Exact dimer ground states of a spin-(½, ½, 1) chain with one dimer and a lone spin per cell

Each cell n ∈ ℤ has spins aₙ, bₙ and cₙ of lengths ½, ½ and 1 (ħ = 1), in that order. With Tₙ = aₙ + bₙ,

H = D + λV, D = Σₙ 0.5 Tₙ², V = Σₙ [bₙ·Tₙ₊₁ + cₙ·Tₙ + 2 aₙ₊₁·Tₙ].

Singlets on these dimers have energy 0. Bracket the range −λ₋ ≤ λ ≤ λ₊ in which no state is lower.

Bounds are rounded outwards (lower ones down, upper ones up), but values after ≈ are rounded to the nearest. Percentages come from the printed bounds.

If C is a spin, or a sum of spins, outside a dimer of total spin T, and has length at most ℓ, then −r T²/2 ≤ C·T ≤ ℓ T²/2, with r = 1 for ℓ = ½ and ℓ + 1 otherwise, the triplet being the worst case. H ≥ 0 as long as each dimer's term in D pays for its terms in λV.

For λ > 0, the terms of V, grouped by dimer, obey (bₙ₋₁ + cₙ + aₙ₊₁)·Tₙ + aₙ₊₁·Tₙ ≥ −(3 + 1) Tₙ²/2, so λ₊ ≥ 1/4. H is also the sum of the translates of

0.5 T₂² + λ[b₁·T₂ + c₂·T₂ + 2 a₃·T₂],

which on b₁…a₃ first turns negative at |λ| = 0.2597 for total spin 0, 0.2597 for 1, 0.2597 for 2 and 0.6667 for 3 (and no sooner for any other), so λ₊ ≥ 0.259.

Any state with ⟨λV⟩ < 0 wins once |λ| > ⟨D⟩/|⟨V⟩|. Trial states that gained little or nothing are left out. As a product state that repeats every two cells, couple c₁ + a₂ (spin 3/2) with b₁ to total spin 1, pointing down, so that ⟨b₁·c₁⟩ = −5/6, ⟨b₁·a₂⟩ = −5/12, ⟨cᶻ₁⟩ = −5/6, ⟨aᶻ₂⟩ = −5/12 and ⟨bᶻ₁⟩ = 1/4; likewise c₂ + a₃ with b₂, pointing up. Per cell this has ⟨D⟩ = 41/48 and ⟨V⟩ = −409/144, so λ₊ ≤ 123/409 ≈ 0.3007. The best state of a finite run, with singlets and unpolarized lone spins elsewhere, gives λ₊ ≤ 0.2946 on a₁…b₄ (total spin 0). Matrix-product states of bond dimension χ give λ₊ ≤ 0.8835/3.2317 ≤ 0.2734 (χ = 4), 0.8319/3.0810 ≤ 0.2701 (χ = 8) and 0.8179/3.0486 ≤ 0.2683 (χ = 16). Sharing each term among its copies in a cluster, equally or optimally, gives these lower bounds on λ₊:

best cluster tried of each length | equal shares | optimized | short of 0.2683 by | time
a₁…b₂ | 0.183 | 0.227 | 15% | 0.02 s
b₁…a₃ | 0.2596 | 0.2596 | 3.2% | 0.02 s
a₁…a₃ | 0.242 | 0.2609 | 2.8% | 0.04 s
c₁…a₄ | 0.242 | 0.2609 | 2.8% | 0.08 s
b₁…a₄ | 0.2615 | 0.2623 | 2.2% | 0.2 s
a₁…a₄ | 0.249 | 0.2630 | 2.0% | 1 s
a₁…b₄ | 0.220 | 0.2631 | 1.9% | 6 s

So 0.2631 ≤ λ₊ ≤ 0.2683. The lower bound comes from the row a₁…b₄, and the upper from the state with χ = 16, by separate certificates that are not printed.

For λ < 0, the terms of −V, grouped by dimer, obey −(bₙ₋₁ + cₙ + aₙ₊₁)·Tₙ − aₙ₊₁·Tₙ ≥ −(2 + 1/2) Tₙ²/2, so λ₋ ≥ 2/5.

As a product state that repeats every cell, point a₁, b₁, c₁ up. Per cell this has ⟨D⟩ = 1 and ⟨V⟩ = 5/2, so λ₋ ≤ 2/5. So λ₋ = 2/5 exactly.